Shooting with a truncated series for a quadratic-plus-quartic potential in five dimensions

(a) A particle in five dimensions has H = −∇² + V with V = r⁴/20 + 9r² (ħ²/2m = 1). E₀ is its lowest energy with angular momentum ℓ = 3. Enclose E₀ with a few terms of a Taylor series.
(b) As in (a), with V = r⁴/2 + 9r².
(c) As in (a), with V = r⁴ + 9r².

Bounds are rounded outwards (lower ones down, upper ones up). Gaps and percentages come from the rounded numbers as printed.

(a) Writing ψ = r³Yf(r), with Y a spherical harmonic, makes f a radial function in 11 dimensions, with ∇²f = f″ + 10f′/r and weight r¹⁰.

Solve (H − E)Pφ = 0 by a series P = Σcₙrⁿ with c₀ = 1, and cut it off, leaving (H − E)Pφ = Rφ. If P > 0 and R ≥ 0, Barta's inequality gives E₀ ≥ E. If R ≤ 0 up to a first zero of P, then Pφ cut off there is a trial state, and E₀ ≤ E.

With E = 33 and φ = e^(−3r²/2), n(n + 9)cₙ = (6n − 12)cₙ₋₂ + (1/20)cₙ₋₆. So c₂ = 0/22 = 0 and c₄ = 0/52 = 0. Stopping there,
  P = 1 > 0
  R = r⁴/20 ≥ 0
so E₀ ≥ 33.

With E = 133/4 and φ = e^(−3r²/2), n(n + 9)cₙ = (6n − 49/4)cₙ₋₂ + (1/20)cₙ₋₆. So c₂ = (−1/4)/22 = −1/88 and c₄ = (−47/352)/52 = −47/18304. Stopping there,
  P(5) = 1 − 25/88 − 29375/18304 < 0
  −R = 47r⁸/366080 + r⁶/1760 + 4021r⁴/366080 ≥ 0 up to r = 5
so E₀ ≤ 133/4 = 33.25.

So 33.000 ≤ E₀ ≤ 33.250, a gap of 0.75% of the height above the bottom of the well. Numerically (uncertified) E₀ ≈ 33.1962. On the same scale the lower bound misses it by 0.59%, and the upper by 0.16%.

(b) With E = 69/2 and φ = e^(−5r²/4), n(n + 9)cₙ = (5n − 17)cₙ₋₂ + (11/4)cₙ₋₄ + (1/2)cₙ₋₆. So c₂ = (−7)/22 = −7/22 and c₄ = (−21/22 + 11/4)/52 = 79/2288. Stopping there,
  P = 79r⁴/2288 − 7r²/22 + 1 = (79/2288)(r² − 364/79)² + 232/869 > 0
  R = 79r⁸/4576 − 587r⁶/9152 + 13r⁴/176 = (79/4576)r⁴(r² − 2)² + 45r⁶/9152 + r⁴/208 ≥ 0
so E₀ ≥ 69/2 = 34.5.

With E = 35 and φ = e^(−3r²/2), n(n + 9)cₙ = (6n − 14)cₙ₋₂ + (1/2)cₙ₋₆. So c₂ = (−2)/22 = −1/11, c₄ = (−10/11)/52 = −5/286 and c₆ = (−5/13 + 1/2)/90 = 1/780. Stopping there,
  P(3) = 1 − 9/11 − 405/286 + 243/260 < 0
  −R = −r¹⁰/1560 + 5r⁸/572 + 4r⁶/2145 = r⁸(5/572 − r²/1560) + 4r⁶/2145 ≥ 0 up to r = 3
so E₀ ≤ 35.

So 34.50 ≤ E₀ ≤ 35.00, a gap of 1.4% of the height above the bottom of the well. Numerically (uncertified) E₀ ≈ 34.786. On the same scale the lower bound misses it by 0.82%, and the upper by 0.62%.

(c) With E = 107/3 and φ = e^(−5r²/4), n(n + 9)cₙ = (5n − 109/6)cₙ₋₂ + (11/4)cₙ₋₄ + cₙ₋₆. So c₂ = (−49/6)/22 = −49/132 and c₄ = (−49/72 + 11/4)/52 = 149/3744. Stopping there,
  P = 149r⁴/3744 − 49r²/132 + 1 = (149/3744)(r² − 7644/1639)² + 4845/36058 > 0
  R = 149r⁸/3744 − 43123r⁶/164736 + 10111r⁴/22464 = (149/3744)r⁴(r² − 10/3)² + 1751r⁶/494208 + 41r⁴/5184 ≥ 0
so E₀ ≥ 107/3 > 35.66.

With E = 73/2 and φ = e^(−7r²/4), n(n + 9)cₙ = (7n − 12)cₙ₋₂ − (13/4)cₙ₋₄ + cₙ₋₆. So c₂ = 2/22 = 1/11 and c₄ = (16/11 − 13/4)/52 = −79/2288. Stopping there,
  P(3) = 1 + 9/11 − 6399/2288 < 0
  −R = 79r⁸/2288 − 13r⁶/64 + 379r⁴/1144 = (79/2288)r⁴(r² − 3)² + 37r⁶/9152 + 47r⁴/2288 ≥ 0 up to r = 3
so E₀ ≤ 73/2 = 36.5.

So 35.66 ≤ E₀ ≤ 36.50, a gap of 2.3% of the height above the bottom of the well. Numerically (uncertified) E₀ ≈ 36.291. On the same scale the lower bound misses it by 1.7%, and the upper by 0.58%.